The best order of 6 unequal ions in a linear harmonic trap

6 classical particles move on the x axis: 3 of kind A (charge q = 1, trap energy 0.5x²), 2 of kind B (charge q = 3, trap energy 0.5x²) and 1 of kind C (charge q = 4, trap energy 0.5x²). A pair at distance r adds qq′/r. Find the order in the ground state, and enclose its energy E₀.

Bounds, including the cost of other orders, are rounded outwards (lower ones down, upper ones up), and the closest rival's energy down and its slack up. Percentages come from the printed bounds.

Clusters first. Write each trap energy as kx²/2. The k total 6, so Lagrange's identity bounds the trap energy below by Σ_pairs kk′r²/12, and each pair can be minimized alone.
pair | number | energy | best r | minimum
AA | 3 | (1/12)r² + 1/r | 1.817 | 0.8255
AB | 6 | (1/12)r² + 3/r | 2.621 | 1.7171
AC | 3 | (1/12)r² + 4/r | 2.884 | 2.0801
BB | 1 | (1/12)r² + 9/r | 3.78 | 3.5717
BC | 2 | (1/12)r² + 12/r | 4.16 | 4.3267
So E₀ ≥ 31.24. The sum of a triple's three such pair energies has the minimum (certified as below) AAA 2.763 (×1), AAB 4.550 (×6), AAC 5.277 (×3), BAB 7.193 (×3), BAC 8.282 (×6), BBC 13.470 (×1). Each pair lies in 4 triples, and dividing the total by 4 gives E₀ ≥ 32.65. The 15 clusters of 4, divided by 6, give 34.14. The 6 clusters of 5, divided by 4, give 35.72.

In a fixed order each pair energy is convex in x′ − x, so it lies above its tangent at trial positions, a constant force qq′/r². The particles then decouple. With G the net force on one from the others, minimizing kx²/2 − Gx gives E ≥ E_trial − Σ (kx − G)²/(2k) for that whole order. Take BBAAAC at −3.35, −1.42, −0.21, 0.54, 1.32, 3.11. For each later particle, a row gives the distance, the pair energy and the force on that particle.
B₁ | 1.93, 4.66321, 2.416 | 3.14, 0.95541, 0.304 | 3.89, 0.77121, 0.198 | 4.67, 0.6424, 0.138 | 6.46, 1.85759, 0.288
B₂ | 1.21, 2.47934, 2.049 | 1.96, 1.53061, 0.781 | 2.74, 1.09489, 0.4 | 4.53, 2.64901, 0.585
A₃ | 0.75, 1.33333, 1.778 | 1.53, 0.65359, 0.427 | 3.32, 1.20482, 0.363
A₄ | 0.78, 1.28205, 1.644 | 2.57, 1.55642, 0.606
A₅ | 1.79, 2.23464, 1.248
particle | G | kx | slack
B₁ | −3.344 | −3.35 | 1.8×10⁻⁵
B₂ | −1.399 | −1.42 | 0.00022
A₃ | −0.215 | −0.21 | 1.3×10⁻⁵
A₄ | 0.507 | 0.54 | 0.00054
A₅ | 1.361 | 1.32 | 0.00084
C₆ | 3.09 | 3.11 | 0.00020
The rows' pair energies sum to 8.88982 + 7.75385 + 3.19174 + 2.83847 + 2.23464, and the trap adds 12.49455. The minimum for BBAAAC is therefore in [37.4012, 37.4031].

trial for BBAAAC | lower | upper | gap/E₀
equal spacing 1.3 from −3.25, matched to the equilibrium | 18 | 41 | 61%
equilibrium rounded to 0.1 | 37.28 | 37.42 | 0.37%
equilibrium rounded to 0.01 | 37.4012 | 37.4031 | 0.0051%
equilibrium rounded to 0.001 | 37.402835 | 37.402879 | 0.00012%
Measured from the final upper bound, the cluster bounds leave 16%, 13%, 8.7% and 4.5%.

The closest rival, BAAABC, taken at −2.94, −1.4, −0.62, 0.12, 1.32, 3.52, has the unbalanced forces 0.014, 0.018, −0.036, 0.03, −0.017, −0.008, so it can't go below its energy less its slack, 37.610 − 0.002 = 37.608. Certifying all 30 orders (up to reflection) at their equilibria, in interval arithmetic, took 0.04 s. The table has the lowest 14 and the highest two.
rank | order | spacings | E, at least
1 | BBAAAC | 1.93, 1.21, 0.75, 0.79, 1.78 | 37.402875
2 | BAAABC | 1.54, 0.78, 0.74, 1.20, 2.20 | 37.610
3 | BABAAC | 1.55, 1.12, 1.11, 0.79, 1.79 | 38.232
4 | BAABAC | 1.54, 0.78, 1.10, 1.14, 1.80 | 38.298
5 | BAAACB | 1.54, 0.78, 0.75, 1.35, 2.08 | 38.74
6 | BAACAB | 1.54, 0.78, 1.24, 1.25, 1.56 | 39.83
7 | ABAABC | 1.13, 1.21, 0.76, 1.20, 2.19 | 40.14
8 | ABABAC | 1.12, 1.23, 1.13, 1.13, 1.80 | 40.94
9 | ACAABB | 1.24, 1.38, 0.77, 1.22, 1.92 | 40.98
10 | ABBAAC | 1.10, 1.62, 1.10, 0.78, 1.78 | 41.05
11 | ABAACB | 1.12, 1.22, 0.76, 1.36, 2.07 | 41.31
12 | AABABC | 0.82, 1.04, 1.14, 1.22, 2.18 | 41.48
13 | ACABAB | 1.22, 1.41, 1.14, 1.11, 1.54 | 41.97
14 | AAABBC | 0.82, 0.73, 1.04, 1.64, 2.16 | 42.07
29 | AACBBA | 0.80, 1.12, 1.73, 1.59, 1.07 | 47.12
30 | AABCBA | 0.80, 1.00, 1.70, 1.74, 1.06 | 47.33
The first equilibrium's energy is at most 37.402876. So 37.402875 ≤ E₀ ≤ 37.402876, and the ground state is BBAAAC. Any inequivalent order costs at least 0.20 more, about 0.53% of E₀.